Ranking eight arrangements of He₄H⁷⁺ at R = 1.25 bohr

Two electrons (three for doublets and quartets) move in the continuum around fixed charges Z = 2, 2, 2, 2 and 1. In atomic units Ĥ is the sum of h = −∇²/2 − ΣZ/r for each electron and the Coulomb energies among the electrons and among the centres. With R = 1.25, the shapes are:
(a) He(1), He(2), H, He(3) and He(4) lie on a line in that order, with spacing R (D∞h)
(b) He(1), He(2), He(3), H and He(4) lie on a line in that order, with spacing R (C∞v)
(c) He(1), He(2), He(3), He(4) and H lie on a line in that order, with spacing R (C∞v)
(d) He(1), He(2), He(3) and He(4) go round a square, at a distance R from H at its centre (D4h, in the xy plane, with He(1) at (1.25, 0, 0))
(e) H is the apex of a square pyramid with every edge R, and He(1), He(2), He(3) and He(4) go round its base (C4v, with He(1) at (0.88, 0, −0.10))
(f) He(1), He(2), He(3) and He(4) form a regular tetrahedron, at a distance R from H at its centre (Td)
(g) the equilateral triangles H–He(1)–He(2) and H–He(3)–He(4), of side R, point in opposite directions from H, in one plane, with He(1) on the same side as He(3) (D2h, in the xy plane, with H at (0, 0, 0) and He(1) at (−1.08, 0.63, 0))
(h) the equilateral triangles H–He(1)–He(2) and H–He(3)–He(4), of side R, point in opposite directions from H, in perpendicular planes (D2d, with He(1) at (0.44, −0.44, 1.08))
How are their lowest singlets, triplets, doublets and quartets ordered?

Bounds are rounded outwards (lower ones down, upper ones up). Widths come from the printed bounds.

Each shape's own Coulomb energy, and certified bounds on its lowest one-electron levels, are:

shape | centres' energy | lower bounds on the levels of h
(a) | 2·2/1.25 + 2·4/1.25 + 2·2/2.5 + 4/2.5 + 2·4/3.75 + 4/5 ≈ 15.733 | 1σg −5.909, 1σu −5.758, 2σg −4.764
(b) | 2·2/1.25 + 2·4/1.25 + 2/2.5 + 2·4/2.5 + 2/3.75 + 4/3.75 + 4/5 = 16 | 1σ −6.390, 2σ −5.547, 3σ −4.773
(c) | 2/1.25 + 3·4/1.25 + 2/2.5 + 2·4/2.5 + 2/3.75 + 4/3.75 + 2/5 = 17.2 | 1σ −6.671, 2σ −5.970, 3σ −5.178
(d) | 4·2/1.25 + 4·4/1.7678 + 2·4/2.5 ≈ 18.651 | 1a₁g −6.823, 1eu −5.834, 1b₁g −5.173
(e) | 4·2/1.25 + 4·4/1.25 + 2·4/1.768 ≈ 23.725 | 1a₁ −8.277, 1e −6.710, 2a₁ −5.436
(f) | 4·2/1.25 + 6·4/2.0412 ≈ 18.158 | 1a₁ −6.735, 1t₂ −5.583, 2a₁ −4.192
(g) | 4·2/1.25 + 2·4/1.25 + 2·4/2.165 + 2·4/2.5 ≈ 19.695 | 1ag −7.010, 1b₃u −6.444, 1b₂u −5.444
(h) | 4·2/1.25 + 2·4/1.25 + 4·4/2.3385 ≈ 19.642 | 1a₁ −7.003, 1b₂ −6.445, 1e −5.276

The electrons' repulsion is positive, so filling those levels gives a lower bound, called bare. Bazley's bound restores part of the repulsion, by the Cauchy–Schwarz inequality 1/r₁₂ ≥ (Q r₁₂ Q)⁻¹ on a set Q of orbital pairs. Correlated Gaussians give the upper bound. If that lies below Bazley's bound ρ on the next level of the same symmetry (or a later one, if several are treated together), their residual, weighted by the inverse kinetic energy, gives a third lower bound (Temple and Lehmann). The lowest singlet has no node and so is totally symmetric, while for other spins the lower bounds are taken over every symmetry and Gaussians are tried in the likeliest. The leading configurations' weights are uncertified. Energies below include the centres' own, unrounded. Each enclosure's width is divided by the difference between the table's highest and lowest upper bounds, and braces group overlapping enclosures.

singlet | lowest found | bare | Bazley | best enclosure | width
(a) | ¹Σg⁺ (1σg)² 66% | 3.915 | 4.406 | [4.425978, 4.426144] | 0.0042%
(b) | ¹Σ⁺ (1σ)² 93% | 3.220 | 4.161 | [4.213298, 4.214184] | 0.022%
(c) | ¹Σ⁺ (1σ)² 91% | 3.858 | 4.753 | [4.79217, 4.79350] | 0.033%
(d) | ¹A₁g (1a₁g)² 96% | 5.004 | 5.831 | [5.8635971, 5.8636643] | 0.0017%
(e) | ¹A₁ (1a₁)² 98% | 7.171 | 8.174 | [8.2130413, 8.2130828] | 0.0010%
(f) | ¹A₁ (1a₁)² 97% | 4.687 | 5.521 | [5.561417, 5.561647] | 0.0058%
(g) | ¹Ag (1ag)² 93% | 5.675 | 6.458 | [6.483971, 6.484318] | 0.0087%
(h) | ¹A₁ (1a₁)² 92% | 5.635 | 6.419 | [6.448890, 6.449076] | 0.0047%

So (b) < (a) < (c) < (f) < (d) < (h) < (g) < (e), with (b) the lowest of these by at least 0.211794. Of 28 comparisons with the upper bounds, the bare bounds settle 20, Bazley's 28 and the best 28. Without the centres' energy the order is (e) < (g) < (h) < (d) < (f) < (c) < (b) < (a).

triplet | lowest found | bare | Bazley | best enclosure | width
(a) | ³Σu⁺ 1σg 1σu 99% | 4.066 | 4.429 | [4.4480550, 4.4481043] | 0.00098%
(b) | ³Σ⁺ 1σ 2σ 98% | 4.063 | 4.647 | [4.66180, 4.66318] | 0.027%
(c) | ³Σ⁺ 1σ 2σ 98% | 4.559 | 5.106 | [5.119013, 5.119923] | 0.018%
(d) | ³Eu 1a₁g 1eu 99% | 5.993 | 6.574 | [6.5855037, 6.5855427] | 0.00078%
(e) | ³E 1a₁ 1e over 99% | 8.738 | 9.458 | [9.468485, 9.468690] | 0.0041%
(f) | ³T₂ 1a₁ 1t₂ over 99% | 5.839 | 6.431 | [6.4482202, 6.4483071] | 0.0017%
(g) | ³B₃u 1ag 1b₃u over 99% | 6.241 | 6.775 | [6.7809406, 6.7810285] | 0.0018%
(h) | ³B₂ 1a₁ 1b₂ over 99% | 6.193 | 6.727 | [6.7397093, 6.7397502] | 0.00081%

So (a) < (b) < (c) < (f) < (d) < (h) < (g) < (e), with (a) the lowest of these by at least 0.2136957. Of 28 comparisons with the upper bounds, the bare bounds settle 20, Bazley's 28 and the best 28. Without the centres' energy the order is (e) < (g) < (h) < (c) < (d) < (f) < (b) < (a).

doublet | lowest found | bare | Bazley | best enclosure | width
(d) | ²Eu | −0.830 | 1.288 | [1.3200, 1.3564] | 2.0%
(e) | ²E | 0.461 | 3.073 | [3.1409, 3.1560] | 0.84%
(g) | ²B₃u | −0.769 | 1.349 | [1.4166, 1.4315] | 0.83%

No doublet was sought for (a), (b), (c), (f) or (h). For the others (d) < (g) < (e), with (d) the lowest of these by at least 0.0602. Of 3 comparisons with the upper bounds, the bare bounds settle 0, Bazley's 2 and the best 3. Without the centres' energy the order is (e) < (g) < (d).

quartet | lowest found | bare | Bazley | best enclosure | width
(d) | ⁴A₂g | 0.159 | 1.900 | [1.92813, 1.92966] | 0.066%
(e) | ⁴A₂ | 2.028 | 4.208 | [4.23226, 4.23826] | 0.26%
(g) | ⁴B₁g | 0.797 | 2.533 | [2.5561, 2.5669] | 0.47%

No quartet was sought for (a), (b), (c), (f) or (h). For the others (d) < (g) < (e), with (d) the lowest of these by at least 0.62644. Of 3 comparisons with the upper bounds, the bare bounds settle 1, Bazley's 3 and the best 3. Without the centres' energy the order is (e) < (g) < (d).